Cutting o-xylylene into fragments: lower bounds in the Hubbard model

The molecule is C₈H₈, with the SMILES C=C1C=CC=CC1=C. Its eight carbons, numbered in that order, have one π orbital each, and the eight bonds are 1–2–…–8 and 2–7. The Hamiltonian is H = −Σ tᵢⱼhᵢⱼ + U Σ nᵢ↑nᵢ↓, where hᵢⱼ = Σσ (c†ᵢσ cⱼσ + h.c.) hops along a bond. The hopping tᵢⱼ is 0.9 on 2–3, 2–7, 4–5 and 6–7, and 1.1 on the other bonds, with U = 6.

We bound E₀, the lowest energy of this finite lattice model with eight π electrons, using interacting pieces of at most six atoms.

Bounds are rounded outwards (lower ones down, upper ones up). Gaps and percentages come from the printed numbers.

From above, the best determinant found, which breaks spin symmetry with |n↑ − n↓| up to 0.93, gives −2.611 and a Lanczos vector of spin 0 over 4900 determinants gives E₀ ≤ −3.546, with a hopping energy of −6.44. For a lower bound, put xᵢ = nᵢ − 1 and qᵢ = xᵢ²/2. Since Σxᵢ = 0, the on-site terms equal 6Σqᵢ. If H is cut into pieces, E₀ is at least the sum of their lowest eigenvalues, each taken over all electron numbers N and spins S (Anderson's bound).

Start with the hexagons with linking pieces. A linking piece is a bond that those rings miss, with its neighbours if that makes at most six. Each term is shared equally among those of the three pieces that contain it. Like pieces share a row.

piece | how many | N, S | energy ≥
−1.1h₁₂ − 0.45h₂₃ − 0.3h₂₇ + 6q₁ + 2(q₂ + q₇) + 3q₃ | 2 | 4, 1 | −1.0954
−0.45(h₂₃ + h₆₇) − 0.3h₂₇ − 1.1(h₃₄ + h₅₆) − 0.9h₄₅ + 2(q₂ + q₇) + 3(q₃ + q₆) + 6(q₄ + q₅) | 1 | 6, 0 | −2.3388

So E₀ ≥ −2×1.0954 − 2.3388 = −4.5296. The pieces' ground states disagree: ⟨h₂₇⟩ is 0.31 in {1, 2, 3, 7} but 1.01 in {2, 3, 4, 5, 6, 7} (the symmetry-averaged trial state has 0.44), and ⟨q₂⟩ is 0.009 in {2, 6, 7, 8} but 0.096 in {1, 2, 3, 7} (the trial state has 0.072). Moving a little of a term to the piece where it contributes the higher energy raises the sum.

The next table tunes the shares, then adds a free-electron piece that spans the whole graph (its minimum is −Σ|one-electron levels|), and then lets overlapping pieces trade terms Sᵢ·Sⱼ, xᵢxⱼ and longer hops that cancel in the sum. A piece that lies inside a larger one is dropped.

pieces | how many | atoms in each | equal | tuned | free piece | trades | gap/hopping energy | seconds
bonds | 8 | 2 | −8.057 | −8.001 | −7.109 | −7.109 | 55% | 0.9
stars (an atom and its neighbours) | 6 | 3–4 | −4.872 | −3.943 | −3.943 | −3.939 | 6.1% | 1.1
connected triples | 10 | 3 | −5.384 | −4.479 | −4.479 | −4.451 | 14% | 2.1
hexagons with linking pieces | 3 | 4–6 | −4.530 | −3.658 | −3.658 | −3.623 | 1.2% | 6.7
connected sets of four | 13 | 4 | −5.213 | −3.829 | −3.829 | −3.741 | 3.0% | 8.8
bonds with all their neighbours | 6 | 4–6 | −4.605 | −3.736 | −3.736 | −3.660 | 1.8% | 13

For the hexagons with linking pieces, the three steps remove 89%, 0% and 4% of the equal shares' gap.

Here is a whole certificate on the hexagons with linking pieces, with the shares from the column “trades” rounded. One piece is left with no terms. Copies are images under the symmetry (1↔8, 2↔7, 3↔6, 4↔5). A piece's slack is its mean in the symmetry-averaged trial state less its bound.

piece | copies | N, S | energy ≥ | slack
−1.1h₁₂ − 0.43h₂₃ − 0.46h₂₇ + 6q₁ + 5.99q₂ + 0.06q₃ + 0.04q₇ + 0.13x₂x₃ − 0.11x₃x₇ + 0.07S₂·S₃ + 0.02S₂·S₇ + 0.08S₃·S₇ | 2 | 4, 0 | −0.913 | 0.028
−0.47(h₂₃ + h₆₇) + 0.02h₂₇ − 1.1(h₃₄ + h₅₆) − 0.9h₄₅ − 0.03(q₂ + q₇) + 5.94(q₃ + q₆) + 6(q₄ + q₅) − 0.13(x₂x₃ + x₆x₇) + 0.11(x₂x₆ + x₃x₇) − 0.07(S₂·S₃ + S₆·S₇) − 0.08(S₂·S₆ + S₃·S₇) − 0.04S₂·S₇ | 1 | 6, 0 | −1.805 | 0.028

So E₀ ≥ −2×0.913 − 1.805 = −3.631. The slacks of all copies add up to 0.084, which is this certificate's gap up to rounding, and 67% of that lies in the piece on {1, 2, 3, 7} and its image. The best entry in the table of all the cuts gives −3.623 ≤ E₀ ≤ −3.546.